Seven quantum particles joined as a network of 11 bonds: bounds from springs

Seven distinguishable particles of mass 1 move in the two-dimensional continuum at zero total momentum. They are bonded along 12, 13, 15, 16, 23, 25, 26, 27, 34, 36, 45, and H = Σpᵢ²/2mᵢ + Σ_bonds v(r), with ħ = 1. Bound the ground-state energy E for v = ln r and v = r^(3/2).

Bounds are rounded outwards (lower ones down, upper ones up), and the constants in their formulas in the safe direction. Percentages come from the printed numbers.

If the kinetic energy is at least Σap², with each p conjugate to its bond, then E is at least the sum of the lowest levels e(a) of ap² + v. The naive split divides each particle's 1/2m equally among its bonds. Any springs kr²/2 on the bonds give a split that wastes nothing: if their ground state has ⟨r²⟩ = D on a bond, then a = kD²/2 and p = Σₗ⟨rₗ·r⟩pₗ/⟨r²⟩ (optimized Hall–Post). In the tables D, a and e are rounded down in turn, and sums count each bond of a row. For k = 1 the normal modes' z = ω² solve z⁶ − 22z⁵ + 191z⁴ − 828z³ + 1862z² − 2020z + 805 = 0, and are 0.924, 1.88, 3.04, 4.57, 5.39, 6.20, so Σω = ΣD ≈ 11.0.
bonds | naive a | D | a
12 | 1/8 + 1/10 = 9/40 | 0.875236 | 0.383019
13 | 1/8 + 1/8 = 1/4 | 0.914109 | 0.417797
15 | 1/8 + 1/6 = 7/24 | 0.990576 | 0.490620
16 | 1/8 + 1/6 = 7/24 | 0.960965 | 0.461726
23 | 1/10 + 1/8 = 9/40 | 0.893928 | 0.399553
25 | 1/10 + 1/6 = 4/15 | 0.970104 | 0.470550
26 | 1/10 + 1/6 = 4/15 | 0.942016 | 0.443697
27 | 1/10 + 1/2 = 3/5 | 1.287321 | 0.828597
34 | 1/8 + 1/4 = 3/8 | 1.100645 | 0.605709
36 | 1/8 + 1/6 = 7/24 | 0.965718 | 0.466305
45 | 1/4 + 1/6 = 5/12 | 1.123265 | 0.630862

For v = ln r, scaling gives e(a) ≥ 0.526508 + (ln a)/2. The best springs obey k ∝ 1/D, solved by iteration (0.05 s) and rounded.
bond | naive e | e at k = 1 | tuned k | D | a | e
12 | −0.2194 | 0.0466 | 1 | 0.90700 | 0.41132 | 0.0823
13 | −0.1667 | 0.0901 | 0.95 | 0.95428 | 0.43255 | 0.1074
15 | −0.0896 | 0.1704 | 0.85 | 1.07110 | 0.48758 | 0.1673
16 | −0.0896 | 0.1401 | 0.9 | 1.00644 | 0.45581 | 0.1336
23 | −0.2194 | 0.0678 | 0.97 | 0.93591 | 0.42482 | 0.0984
25 | −0.1344 | 0.1495 | 0.86 | 1.05333 | 0.47708 | 0.1564
26 | −0.1344 | 0.1202 | 0.92 | 0.98853 | 0.44950 | 0.1266
27 | 0.2710 | 0.4324 | 0.52 | 1.74385 | 0.79066 | 0.4090
34 | 0.0360 | 0.2758 | 0.71 | 1.27720 | 0.57909 | 0.2533
36 | −0.0896 | 0.1450 | 0.89 | 1.01808 | 0.46123 | 0.1395
45 | 0.0887 | 0.2961 | 0.69 | 1.31824 | 0.59952 | 0.2706
Summing over bonds gives E ≥ −0.7474 (naive), 1.9340 (k = 1) and 1.9444 (tuned k). Parabolas α + 1.21 kr²/2 that touch v lie above it, so envelope theory gives Σα + Σω ≤ −5.5144 + 9.9823 × √1.21, and E ≤ 5.4662. A Gaussian with variances sD has ⟨H⟩ ≤ 2.4956/s + 5.5 ln s + 1.1376, so E ≤ 2.2914 at s = 0.454. Write it as exp(−ρ²/4s). Any function of this hyperradius ρ sees at most −0.83187∇² + 11 ln ρ − 12.058 in 12 dimensions, the operator that reproduces those terms, so E ≤ 2.2171.
Thus 1.9444 ≤ E ≤ 2.2171. Relative to ⟨T⟩ = 5.5, the three splits fall short by 54%, 5.1% and 5.0%, and the envelope misses by 59%. Tuning the springs closes 4% of the gap left at k = 1.

For v = r^(3/2), scaling gives e(a) ≥ 1.88446 a^(3/7). The best springs obey k ∝ 1/D^(1/4), solved by iteration (0.06 s) and rounded.
bond | naive e | e at k = 1 | tuned k | D | a | e
12 | 0.994 | 1.249013 | 1 | 0.881662 | 0.388663 | 1.256868
13 | 1.040 | 1.296413 | 0.99 | 0.922465 | 0.421216 | 1.300949
15 | 1.111 | 1.388830 | 0.97 | 1.005583 | 0.490430 | 1.388599
16 | 1.111 | 1.353167 | 0.98 | 0.970399 | 0.461420 | 1.352783
23 | 0.994 | 1.271841 | 0.99 | 0.903305 | 0.403900 | 1.277753
25 | 1.069 | 1.364190 | 0.97 | 0.986031 | 0.471544 | 1.365425
26 | 1.069 | 1.330265 | 0.98 | 0.952376 | 0.444439 | 1.331218
27 | 1.513 | 1.738566 | 0.9 | 1.352177 | 0.822772 | 1.733317
34 | 1.237 | 1.520097 | 0.94 | 1.131566 | 0.601807 | 1.515893
36 | 1.111 | 1.358902 | 0.97 | 0.977954 | 0.463851 | 1.355833
45 | 1.294 | 1.546836 | 0.93 | 1.158604 | 0.624198 | 1.539812
Summing over bonds gives E ≥ 12.543 (naive), 15.418120 (k = 1) and 15.418450 (tuned k). Parabolas α + 1.65 kr²/2 that touch v lie above it, so envelope theory gives Σα + Σω ≤ 2.309 + 10.813 × √1.65, and E ≤ 16.199. A Gaussian with variances sD has ⟨H⟩ ≤ 2.70303/s + 17.2566 s^(3/4), so E ≤ 15.435 at s = 0.409. Functions of its hyperradius see at most −0.901010∇² + 2.71804 ρ^(3/2) in 12 dimensions, so E ≤ 15.431.
Thus 15.418450 ≤ E ≤ 15.431. Relative to the best upper bound, the three splits fall short by 19%, 0.083% and 0.081%, and the envelope misses by 5.0%. Tuning the springs closes 3% of the gap left at k = 1.